Anticommuting sets for six Pauli strings on three qubits

Each site has a spin ½ with Pauli matrices X, Y, Z, and a string is a product of these. Enclose the lowest eigenvalue E₀ of
  (a) H = 3Z₁ + 3X₂ + 2X₃ + 3Y₁X₂ − 3Z₁Y₂ + 3Y₁Z₃
  (b) H = −Z₁ + 2X₂ + X₃ − 3Y₁X₂ − 2Z₁Y₂ − 2Y₁Z₃
  (c) H = −Z₁ + 2X₂ − 2X₃ + 3Y₁X₂ + 2Z₁Y₂ + 3Y₁Z₃

Bounds are rounded outwards (lower ones down, upper ones up). Percentages come from the rounded numbers as printed.

(a) Giving each term its own lowest eigenvalue, E₀ ≥ −17. These terms anticommute:
  Z₁ with Y₁X₂, Y₁Z₃
  X₂ with Z₁Y₂
  X₃ with Y₁Z₃
  Z₁Y₂ with Y₁Z₃
A sum Σ aP of mutually anticommuting strings squares to Σ a², so it is at least −√(Σ a²). Splitting the terms into such groups,
  3Z₁ + 3Y₁X₂ ≥ −√(9 + 9) = −3√2
  3X₂ − 3Z₁Y₂ ≥ −√(9 + 9) = −3√2
  2X₃ + 3Y₁Z₃ ≥ −√(4 + 9) = −√13
and E₀ ≥ −6√2 − √13 ≥ −12.0909.

Putting a = ⟨P⟩ gives Σ⟨P⟩² ≤ 1 on any such set. These inequalities can be added with weights, even where the sets overlap. The weighted sets
  7 × {Z₁, Y₁X₂}
  7 × {X₂, Z₁Y₂}
  1 × {Z₁, Y₁Z₃}
  1 × {Z₁Y₂, Y₁Z₃}
  5 × {X₃, Y₁Z₃}
add up to 8⟨Z₁⟩² + 7⟨X₂⟩² + 5⟨X₃⟩² + 7⟨Y₁X₂⟩² + 8⟨Z₁Y₂⟩² + 7⟨Y₁Z₃⟩² ≤ 21. By Cauchy–Schwarz, with each squared coupling divided by its coefficient in that sum,
  ⟨H⟩² ≤ 21·(9/8 + 9/7 + 4/5 + 9/7 + 9/8 + 9/7) = 2901/20,
so E₀ ≥ −12.0437.

For an upper bound, take the state (unnormalized, with Z = 1 on ↑):
  (1 − i)|↑↑↑⟩ + 4i|↑↑↓⟩ + (1 + i)|↑↓↑⟩ + (−2 − 3i)|↑↓↓⟩ + (3 − 3i)|↓↑↑⟩ + (−6 + 4i)|↓↑↓⟩ + (−4 − i)|↓↓↑⟩ + 7|↓↓↓⟩ on sites 1, 2 and 3, with ⟨Z₁⟩ = −103/169, ⟨X₂⟩ = −126/169, ⟨X₃⟩ = −134/169, ⟨Y₁X₂⟩ = −10/13, ⟨Y₁Z₃⟩ = −84/169, ⟨Z₁Y₂⟩ = 106/169
This gives ⟨H⟩ = 3·(−103/169) + 3·(−126/169) + 2·(−134/169) + 3·(−10/13) − 3·(106/169) + 3·(−84/169) = −1915/169 ≤ −11.3313.

Hence −12.0437 ≤ E₀ ≤ −11.3313, a gap of 6.3% of the trial energy's depth below the spectrum's mean (at 0). Numerically (uncertified) E₀ ≈ −11.4140, so the lower bound has 88% of the slack. In the numerical ground state the sets have Σ⟨P⟩² ≈ 0.96, 0.96, 0.65, 0.65, 0.89. Equality in the bound would need, among other things, ⟨Y₁Z₃⟩ ≈ −0.75, ⟨Z₁⟩ ≈ −0.65 and ⟨Z₁Y₂⟩ ≈ 0.65, where that state has −0.56, −0.58 and 0.58.

(b) Term by term, E₀ ≥ −11. Grouping the terms,
  −Z₁ − 3Y₁X₂ ≥ −√(1 + 9) = −√10
  2X₂ − 2Z₁Y₂ ≥ −√(4 + 4) = −2√2
  X₃ − 2Y₁Z₃ ≥ −√(1 + 4) = −√5
and E₀ ≥ −2√2 − √5 − √10 ≥ −8.2268.

The weighted sets
  4 × {Z₁, Y₁X₂}
  3 × {X₂, Z₁Y₂}
  1 × {Z₁Y₂, Y₁Z₃}
  2 × {X₃, Y₁Z₃}
add up to 4⟨Z₁⟩² + 3⟨X₂⟩² + 2⟨X₃⟩² + 4⟨Y₁X₂⟩² + 4⟨Z₁Y₂⟩² + 3⟨Y₁Z₃⟩² ≤ 10. By Cauchy–Schwarz,
  ⟨H⟩² ≤ 10·(1/4 + 4/3 + 1/2 + 9/4 + 4/4 + 4/3) = 200/3,
so E₀ ≥ −10√6/3 ≥ −8.1650.

For an upper bound, take these blocks side by side:
  6|↑↑⟩ + (−5 + 3i)|↑↓⟩ + (−2 − 4i)|↓↑⟩ + 5i|↓↓⟩ on sites 1 and 2, with ⟨Y₁⟩ = −98/115, ⟨Z₁⟩ = 5/23, ⟨X₂⟩ = −20/23, ⟨Y₁X₂⟩ = 112/115, ⟨Z₁Y₂⟩ = 56/115
  |↑⟩ − 4|↓⟩ on site 3, with ⟨X₃⟩ = −8/17, ⟨Z₃⟩ = −15/17
A term's mean is the product of its parts' means in the blocks. This gives ⟨H⟩ = −5/23 + 2·(−20/23) − 8/17 − 3·(112/115) − 2·(56/115) − 2·(−98/115)·(−15/17) ≤ −7.8265.

Hence −8.1650 ≤ E₀ ≤ −7.8265, a gap of 4.3% of the trial energy's depth below the spectrum's mean (at 0). Numerically E₀ ≈ −7.8931, so the lower bound has 80% of the slack. In the ground state the sets have Σ⟨P⟩² ≈ 1.00, 0.97, 0.81, 0.87. Equality in the bound would need, among other things, ⟨Z₁Y₂⟩ ≈ 0.61, ⟨Y₁Z₃⟩ ≈ 0.82 and ⟨Z₁⟩ ≈ 0.31, where that state has 0.51, 0.74 and 0.23.

(c) Term by term, E₀ ≥ −13. Grouping the terms,
  −Z₁ + 3Y₁X₂ ≥ −√(1 + 9) = −√10
  2X₂ + 2Z₁Y₂ ≥ −√(4 + 4) = −2√2
  −2X₃ + 3Y₁Z₃ ≥ −√(4 + 9) = −√13
and E₀ ≥ −2√2 − √10 − √13 ≥ −9.5963.

The weighted sets
  5 × {Z₁, Y₁X₂}
  4 × {X₂, Z₁Y₂}
  1 × {Z₁Y₂, Y₁Z₃}
  5 × {X₃, Y₁Z₃}
add up to 5⟨Z₁⟩² + 4⟨X₂⟩² + 5⟨X₃⟩² + 5⟨Y₁X₂⟩² + 5⟨Z₁Y₂⟩² + 6⟨Y₁Z₃⟩² ≤ 15. By Cauchy–Schwarz,
  ⟨H⟩² ≤ 15·(1/5 + 4/4 + 4/5 + 9/5 + 4/5 + 9/6) = 183/2,
so E₀ ≥ −√366/2 ≥ −9.5656.

For an upper bound, take the state:
  (3 − i)|↑↑↑⟩ + 7|↑↑↓⟩ + (−2 − 2i)|↑↓↑⟩ + (−6 − 3i)|↑↓↓⟩ + (−2 + i)|↓↑↑⟩ + (−2 + 5i)|↓↑↓⟩ + (−1 − 2i)|↓↓↑⟩ − 6i|↓↓↓⟩ on sites 1, 2 and 3, with ⟨Z₁⟩ = 37/187, ⟨X₂⟩ = −152/187, ⟨X₃⟩ = 120/187, ⟨Y₁X₂⟩ = −182/187, ⟨Y₁Z₃⟩ = −8/11, ⟨Z₁Y₂⟩ = −92/187
This gives ⟨H⟩ = −37/187 + 2·(−152/187) − 2·(120/187) + 3·(−182/187) + 2·(−92/187) + 3·(−8/11) = −1719/187 ≤ −9.1925.

Hence −9.5656 ≤ E₀ ≤ −9.1925, a gap of 4.1% of the trial energy's depth below the spectrum's mean (at 0). Numerically E₀ ≈ −9.2358, so the lower bound has 88% of the slack. In the ground state the sets have Σ⟨P⟩² ≈ 0.99, 0.94, 0.74, 0.93. Equality in the bound would need, among other things, ⟨Z₁Y₂⟩ ≈ −0.63, ⟨Y₁Z₃⟩ ≈ −0.78 and ⟨Z₁⟩ ≈ 0.31, where that state has −0.49, −0.71 and 0.22.